Positive kernels for the spin-1 chain with Ising couplings 1/r³, short-range XX bonds and short-range Ising bonds

Each site n ∈ ℤ has a spin Sₙ of length 1 (ħ = 1), and

H = Σₙ Σᵣ J(r) SᶻₙSᶻₙ₊ᵣ + Σₙ [2 (SˣₙSˣₙ₊₁ + SʸₙSʸₙ₊₁) − 0.5 SᶻₙSᶻₙ₊₁],

with J(r) = 1/r³ for every r ≥ 1. Bound the ground-state energy per site, e, with no cut-off on the range.

Bounds are rounded outwards (lower ones down, upper ones up), and each term of a lower bound is rounded down. Gaps and percentages come from the printed numbers.

For a block of ℓ adjacent spins with total spin T, let Q(ℓ) = (Tᶻ)² ≥ 0. Summed over positions, it holds each pair at distance r < ℓ with weight 2(ℓ − r), and each (Sᶻₙ)² with weight ℓ. Since J = 1, 1/8, 1/27, 1/64, 1/125, 1/216, … is convex, the numbers a(ℓ) = [J(ℓ − 1) − 2J(ℓ) + J(ℓ + 1)]/2 are positive: a(4) ≈ 0.00689, a(5) ≈ 0.00213, a(6) ≈ 0.000828, a(7) ≈ 0.000376, …. Per site, the sum of a(ℓ)Q(ℓ) over ℓ ≥ 4 is ½G(0) (Sᶻₙ)² + Σᵣ G(r) SᶻₙSᶻₙ₊ᵣ, where G equals J for r ≥ 3 and continues inwards along a straight line, G(2) = 101/1728, G(1) = 23/288 and G(0) = 175/1728. G is called a positive kernel because this operator is nonnegative.

Taking that operator out of H leaves J − G = 265/288 at r = 1 and 115/1728 at r = 2, the short-range terms, and the self-energy −(175/3456) (Sᶻₙ)². This is the sum of the translates of

K = (121/576) (Sᶻ₁Sᶻ₂ + Sᶻ₂Sᶻ₃) + (115/1728) Sᶻ₁Sᶻ₃ + Sˣ₁Sˣ₂ + Sʸ₁Sʸ₂ + Sˣ₂Sˣ₃ + Sʸ₂Sʸ₃ − (175/10368) [(Sᶻ₁)² + (Sᶻ₂)² + (Sᶻ₃)²],

and so at least K's lowest level per site. The sectors of K begin at −2.590803 for total Sᶻ = 0 (7 states), −2.350 for ±1 (6), −1.311 for ±2 (3) and 1507/3456 ≈ 0.436 for ±3 (1). So e ≥ −2.5909.

A matrix-product state of bond dimension 24, with blocks of over 49 spins bounded piecewise by Cauchy–Schwarz, gives e ≤ −2.331. It has ⟨Q(4)⟩ = 0.71, ⟨Q(5)⟩ = 0.75, ⟨Q(6)⟩ = 0.78, ⟨Q(7)⟩ = 0.80 and ⟨Q(12)⟩ = 0.90. Its Σ a(ℓ)⟨Q(ℓ)⟩ over 4 ≤ ℓ ≤ 49 is 0.0079, which is 3% of the gap from −2.331 down to −2.5909.

Using only blocks with ℓ ≥ 6 gives G(0), …, G(4) ≈ 0.0249, 0.0215, 0.0181, 0.0147, 0.01137, so J − G ≈ 0.9785, 0.1069, 0.0223, 0.0043. Sharing each remaining term unevenly among its copies on five spins gives

K = −0.2 Sᶻ₁Sᶻ₂ + 0.4 Sᶻ₂Sᶻ₃ + 0.4785 Sᶻ₃Sᶻ₄ − 0.2 Sᶻ₄Sᶻ₅ − 0.2 Sᶻ₁Sᶻ₃ + 0.5069 Sᶻ₂Sᶻ₄ − 0.2 Sᶻ₃Sᶻ₅ + 0.01115 Sᶻ₁Sᶻ₄ + 0.01115 Sᶻ₂Sᶻ₅ + 0.0043 Sᶻ₁Sᶻ₅ + 0.6 (Sˣ₁Sˣ₂ + Sʸ₁Sʸ₂) + 0.4 (Sˣ₂Sˣ₃ + Sʸ₂Sʸ₃) + 0.4 (Sˣ₃Sˣ₄ + Sʸ₃Sʸ₄) + 0.6 (Sˣ₄Sˣ₅ + Sʸ₄Sʸ₅) − 0.2 (Sᶻ₁)² + 0.1 (Sᶻ₂)² + 0.1876 (Sᶻ₃)² + 0.1 (Sᶻ₄)² − 0.2 (Sᶻ₅)².

The lowest sectors of K begin at −2.4179 for total Sᶻ = 0, −2.386 for ±1, −2.220 for ±2 and −1.756 for ±3. So e ≥ −2.4179 − 0.0002 (rounding of the couplings) = −2.4181.

Below, couplings that fit in a cluster are bounded by minimizing over density matrices with equal left and right marginals. The longer ones are each set to their least value, −J(r), or absorbed in a kernel that equals J at those distances. It is the straight line, or an optimized one that may hold any squares of weighted sums of 25 adjacent spins. A gap is the distance to −2.331 as a fraction of |e| ≈ 2.331.

spins | ΣJ beyond the cluster | bond by bond | gap | straight line | gap | optimized | gap | its time
3 | 0.077 | −2.654 | 14% | −2.568 | 10% | −2.564 | 10% | 0.1 s
4 | 0.040 | −2.512 | 7.8% | −2.469 | 5.9% | −2.467 | 5.8% | 0.1 s
5 | 0.024 | −2.442 | 4.8% | −2.415 | 3.6% | −2.414 | 3.6% | 0.4 s

Altogether −2.414 ≤ e ≤ −2.331. The lower bound comes from the table's optimized entry for five spins, by a separate certificate that is not printed. On five spins the optimized kernel leaves a gap of 0.083, 1.3 times smaller than the 0.111 from bounding far bonds one by one. The kernels there, and the uncertified means of SᶻₙSᶻₙ₊ᵣ, are:

r | J | straight-line G | optimized G | mean with the optimized G | in the trial state
0 | – | 0.0249 | 0.0356 | – | –
1 | 1.0 | 0.0215 | 0.0332 | −0.223 | −0.208
2 | 0.13 | 0.0181 | 0.0275 | −0.025 | −0.007
3 | 0.037 | 0.0147 | 0.0205 | −0.025 | −0.012
4 | 0.016 | 0.0114 | 0.0136 | −0.223 | −0.005